Ground state of 27 particles with the Yukawa repulsion exp(−2r)/r in a 3D harmonic trap

27 identical classical particles move in 3 dimensions, each with the energy U = ρ²/2 at distance ρ from the centre. Each of the 351 pairs adds v = exp(−2r)/r, with r the straight-line distance. Enclose the lowest energy E₀ over all configurations.

Bounds are rounded outwards (lower ones down, upper ones up). Gaps come from the printed bounds, and shares of the gap are rounded so that they add up.

The tangent in r² at r = 1.64 gives v ≥ 0.072044 − 0.018256r² (rounded outwards). As Σ_pairs r² ≤ 27 Σρ², each particle is left with U − 0.492912ρ² ≥ 0, and E₀ ≥ 25.2.

The best of 600 numerical descents (point group C3), with its particles grouped by ρ, and with distances and energies from the unrounded positions:
particles | ρ | nearest r | ΣU | Σv within
4 | 0.56 to 0.58 | 0.935 | 0.664 | 0.972
23 | 1.3 to 1.49 | 0.93 to 1.02 | 22.762 | 7.980
Pairs between rows add 4.740. The total, verified and rounded up, gives E₀ ≤ 37.118.

Let K(x, x′) = Σ_m K_m(ρ, ρ′) P_m(cos γ), with Legendre polynomials of the angle γ at the centre. If each K_m is a positive semidefinite form in a few functions of ρ, then Σ_ij K, with i = j included, is a sum of squares. Subtracting it and sharing the one-body terms among the pairs gives E₀ ≥ 351 min [v − 2K(x, x′) + W(x) + W(x′)] with W = [U − K(x, x)]/26. With functions adapted to the trial configuration above, a semidefinite program picks K at sampled positions, and the minimum is then bounded rigorously on small cells, and far out by the growth of U. Its dual, the relaxed optimum, is a pair distribution that no configuration need have. The table gives its (uncertified) particle count and mean ρ in zones cut midway between the rows above. Gaps are relative to 27a|v′(a)| = 11.5, with a = 0.981 the median nearest distance.
functions for m = 0, 1, … | relaxed optimum | lower bound | gap | seconds
3 1 1 1 | 16.82 at 0.89, 10.18 at 1.48 | 28.82 | 72% | 4.8
4 2 2 1 1 1 | 1.22 at 0.29, 25.78 at 1.28 | 34.37 | 24% | 6.4
5 3 3 2 2 1 1 1 | 4.73 at 0.67, 22.27 at 1.39 | 36.624 | 4.3% | 7.8
6 4 4 3 3 2 2 1 1 1 | 4.15 at 0.59, 22.85 at 1.4 | 36.957 | 1.4% | 9.1
7 5 4 4 4 3 3 2 2 1 1 1 1 | 4.08 at 0.59, 22.92 at 1.41 | 37.006 | 0.97% | 8.3

A harmonic costs nothing on a thin shell where its own sum vanishes. On the trial's largest row, the unrounded angles give Σ_ij P_m(cos γ) = 0.001, 0.02, 0.26, 0.46, 0.21, 0.76, 5.06, 65.04, 85.28, 12.51, 4.06, 1.87 for m = 1 to 12. Of the best kernel's gap of 0.112 (with shares from unrounded values), 29% is the trial's Σ_ij K, led by m = 7 (10%), m = 4 (6%), m = 6 (4%) and m = 3 (3%). Passing from sampled positions to whole cells loses 10%, and the rest is pairs above the minimum.

The number n of particles with ρ < 0.9375 is 4 in the trial and 4.08 in the best kernel's relaxed optimum. Once n is fixed, pairs with two, one or no particles there can have separate minima. For n = 4 a new kernel gives 6 × 0.105475 + 92 × 0.105249 + 253 × 0.105515 ≥ 37.011. One more kernel is made for n = 0 to 3 together and one for n = 5 to 27 together (23 s in all), and each n takes the best bound from any kernel, the earlier ones included:
n | E, at least
0 to 1 | 37.123
2 | 37.096
3 | 37.049
4 | 37.011
5 | 37.029
6 | 37.067
7 | 37.108
8 to 27 | 37.152
Bounds above 37.118 rule out all but n = 2 to 7 for a ground state. In all, 37.011 ≤ E₀ ≤ 37.118, a gap of 0.93% against the tangent's 104%.